Ground state of 26 particles with the Coulomb repulsion 1/r in a 2D Mexican-hat trap

26 identical classical particles move in 2 dimensions, each with the energy U = ρ⁴/4 − ρ² at distance ρ from the centre. Each of the 325 pairs adds v = 1/r, with r the straight-line distance. Enclose the lowest energy E₀ over all configurations.

Bounds are rounded outwards (lower ones down, upper ones up). Gaps come from the printed bounds.

The tangent in r² at r = 2.66 gives v ≥ 0.5639 − 0.026566r² (rounded outwards). As Σ_pairs r² ≤ 26 Σρ², each particle is left with U − 0.690716ρ² ≥ −2.8586, and E₀ ≥ 108.9. A regular 26-gon at ρ = 1.96 has the distances 0.473, 0.938, 1.39, 1.822, 2.227, 2.599, 2.934, 3.226, 3.471, 3.665, 3.806, 3.891, 3.92. Unrounded, they give v = 2.116, 1.066, 0.7194, 0.5489, 0.4491, 0.3847, 0.3408, 0.3100, 0.2881, 0.2728, 0.2627, 0.2570, 0.2551, with U = −0.15213, so E₀ ≤ 181.8.

The best of 600 numerical descents (one mirror line), with its particles grouped by ρ, and with distances and energies from the unrounded positions:
particles | ρ | azimuths φ (°) | nearest r | ΣU | Σv within
9 | 1.33 | 20 61 101 140 180 220 259 299 340 | 0.78 to 0.82 | −8.881 | 22.493
17 | 2.06 to 2.11 | 0 21 42 63 84 106 127 148 169 191 212 233 254 276 297 318 339 | 0.76 to 0.77 | 6.601 | 65.187
Pairs between rows add 83.135. The total, verified and rounded up, gives E₀ ≤ 168.535.

Let K(x, x′) = Σ_m K_m(ρ, ρ′) cos m(φ − φ′). If each K_m is a positive semidefinite form in a few functions of ρ, then Σ_ij K, with i = j included, is a sum of squares. Subtracting it and sharing the one-body terms among the pairs gives E₀ ≥ 325 min [v − 2K(x, x′) + W(x) + W(x′)] with W = [U − K(x, x)]/25. With functions adapted to the trial configuration above, a semidefinite program picks K at sampled positions, and the minimum is then bounded rigorously on small cells, and far out by the growth of U. Its dual, the relaxed optimum, is a pair distribution that no configuration need have. The table gives its (uncertified) particle count and mean ρ in zones cut midway between the rows above. Gaps are relative to 26a|v′(a)| = 34.2, with a = 0.761 the median nearest distance.
functions for m = 0, 1, … | relaxed optimum | lower bound | gap | seconds
3 2 2 1 1 | 0.77 at 0.68, 25.23 at 1.92 | 149.5 | 56% | 8.7
5 3 2 2 2 1 1 1 | 3.23 at 1.03, 22.77 at 1.95 | 161.07 | 22% | 7.7
6 4 4 4 3 3 2 2 2 1 1 1 | 5.8 at 1.15, 20.2 at 2.02 | 167.01 | 4.5% | 13
8 6 6 6 5 5 4 4 3 3 3 2 2 2 1 1 1 1 | 8.51 at 1.31, 17.49 at 2.08 | 168.398 | 0.40% | 54
10 9 8 8 7 7 7 6 6 5 5 5 4 4 4 3 3 2 2 2 2 1 1 1 | 8.61 at 1.31, 17.39 at 2.08 | 168.430 | 0.31% | 86

A harmonic costs nothing on a thin ring where its own sum vanishes. On the trial's largest row, the unrounded angles give Σ_ij cos m(φ − φ′) = 0.002, 5×10⁻⁶, 3×10⁻⁸, 1×10⁻⁹, 1×10⁻⁸, 2×10⁻⁶, 0.0005, 0.07, 0.08, 0.0003, 9×10⁻⁷, 1×10⁻⁸, 2×10⁻⁸, 2×10⁻⁶ for m = 1 to 14. Most of the best kernel's gap of 0.105 is lost in passing from sampled positions to whole cells.

The number n of particles with ρ < 1.6875 is 9 in the trial and 8.61 in the best kernel's relaxed optimum. Once n is fixed, pairs with two, one or no particles there can have separate minima. For n = 9 a new kernel gives 36 × 0.525044 + 153 × 0.519149 + 136 × 0.515616 ≥ 168.455. One more kernel is made for n = 0 to 8 together and one for n = 10 to 26 together (273 s in all), and each n takes the best bound from any kernel, the earlier ones included:
n | E, at least
0 to 6 | 168.754
7 | 168.627
8 | 168.496
9 | 168.455
10 | 168.627
11 | 168.805
12 to 26 | 168.984
Bounds above 168.535 rule out all but n = 8 and 9 for a ground state. In all, 168.455 ≤ E₀ ≤ 168.535, a gap of 0.23% against the tangent's 174%.